The second light-hole miniband of a GaAs/AlGaAs superlattice with six layers in 25.5 nm

At zero in-plane momentum, a light hole's envelope u(z) has H = −(d/dz) p (d/dz) + V, with p = (38.1/m) meV nm² for a relative mass m. These model layers repeat without end:

layer | material | d (nm) | V (meV) | m
1 | Al0.2Ga0.8As | 2.5 | 100 | 0.11
2 | GaAs | 7 | 0 | 0.09
3 | Al0.4Ga0.6As | 1.5 | 200 | 0.13
4 | GaAs | 5 | 0 | 0.09
5 | Al0.2Ga0.8As | 1.5 | 100 | 0.11
6 | GaAs | 8 | 0 | 0.09

Enclose miniband 2 for all Bloch vectors, in meV.

All bounds are rounded outwards (lower ones down, upper ones up). Widths, gaps and percentages come from the printed bounds.

A free (Neumann) cut lets u jump, so it can only lower the levels. A hard (Dirichlet) one forces u = 0, and can only raise them. Neither leaves any dependence on the Bloch vector. Cutting all six interfaces leaves boxes with levels V + p(jπ/d)², from j = 0 if free and j = 1 if hard. Here p ≈ 346.4, 423.33, 293.1, 423.33, 346.4, 423.33 and pπ²/d² ≈ 547.0, 85.27, 1286, 167.1, 1519, 65.28. Rounded outwards, the free levels start 0, 0, 0 and the hard ones 66, 86, 168.

Cutting through the middles of layers 1, 3 and 5 leaves three wells.

between layers | lowest free levels ≥ | lowest hard levels ≤
1 and 3 | 22.5, 102.5 | 48.6, 196.1
3 and 5 | 27.5 | 90.1
5 and 1 | 15.1, 76.3 | 40.3, 161.9

Sorted, these put miniband 2 in [22.5, 48.6] and miniband 3 above 27.5, which doesn't separate them.

Each level is certified by a count. A layer's solution with end values u and w gives ⟨H − E⟩ = a(u² + w²) − 2buw, where q = √(|E − V|/p), a = pq cot qd and b = pq/sin qd (hyperbolic if E < V). Adding these forms gives an exact Schur complement, a cyclic matrix in which neighbouring interfaces couple by −b (the last by +b if u is antiperiodic). So the levels below E number Σ ⌊qd/π⌋, over layers with E > V, plus that matrix's negative pivots (Wittrick–Williams).

By Floquet theory the bottom of miniband 2 is the second antiperiodic level. At E = 29.8, with p and q unrounded in the later columns:

layer | E − V | q | qd | a | b
1 | −70.2 | 0.4502 | 1.125 | 192.63 | 113.11
2 | 29.8 | 0.2653 | 1.857 | −33.08 | 117.09
3 | −170.2 | 0.7621 | 1.143 | 273.89 | 158.53
4 | 29.8 | 0.2653 | 1.327 | 27.99 | 115.75
5 | −70.2 | 0.4502 | 0.675 | 264.99 | 214.25
6 | 29.8 | 0.2653 | 2.123 | −69.13 | 131.89

From the interface before layer 1, the diagonal is 123.50, 159.55, 240.81, 301.88, 292.98, 195.86 and the corner entry 131.89. These rounded entries have pivots 124, 56.0, −4.2, 6278, 291, 2.0, of the same signs as the exact ones, so the count is 0 + 1 = 1 and the bottom is above 29.8.

The top of miniband 2 is the second periodic level. At E = 36.4:

layer | E − V | q | qd | a | b
1 | −63.6 | 0.4285 | 1.071 | 187.89 | 115.21
2 | 36.4 | 0.2932 | 2.053 | −64.91 | 140.08
3 | −163.6 | 0.7471 | 1.121 | 271.06 | 159.77
4 | 36.4 | 0.2932 | 1.466 | 13.04 | 124.82
5 | −63.6 | 0.4285 | 0.643 | 261.87 | 215.74
6 | 36.4 | 0.2932 | 2.346 | −121.59 | 173.76

From the interface before layer 1, the diagonal is 66.30, 122.98, 206.15, 284.10, 274.91, 140.28 and the corner entry −173.76. These rounded entries have pivots 66.3, −77.2, 460, 229, 207, −5.0, of the same signs as the exact ones, so the count is 0 + 2 = 2 and the top is below 36.4.

Bisecting on the same count gives the levels for each choice of cut:

cut at | bottom ≥ | top ≤ | excess over the last row's width | time
every interface | 0 | 86 | 1225% | –
every barrier | 22.5 | 48.6 | 302% | 0.5 s
middle of layer 1 only | 26.0 | 38.3 | 90% | 0.1 s on average
middle of layer 2 only | 29.8 | 50.6 | 220% | –
middle of layer 3 only | 28.8 | 39.9 | 71% | –
middle of layer 4 only | 29.71 | 36.31 | 1.7% | –
middle of layer 5 only | 28.3 | 39.1 | 66% | –
middle of layer 6 only | 21.8 | 46.7 | 284% | –
no cut | 29.82 | 36.31 | – | 87 ms

The free cut in layer 1 loses about 3.8 at the bottom. Adding γu² just after it and subtracting γu² just before it changes nothing in the uncut crystal, but makes the bound 28.98 at γ = 72, 29.82 at γ = 140 and 28.16 at γ = 290 meV nm. These γ are chosen from the uncut crystal's edge state, as about half, once and twice its p(du/dz)/u ≈ 144 there.

With no cut, the bottom is also at most 29.83 and the top at least 36.30, so the width lies in [6.47, 6.49]. Miniband 1 ends in [21.52, 21.53], so the gap below lies in [8.29, 8.31]. Miniband 3 starts in [50.78, 50.79], so the gap above lies in [14.47, 14.49].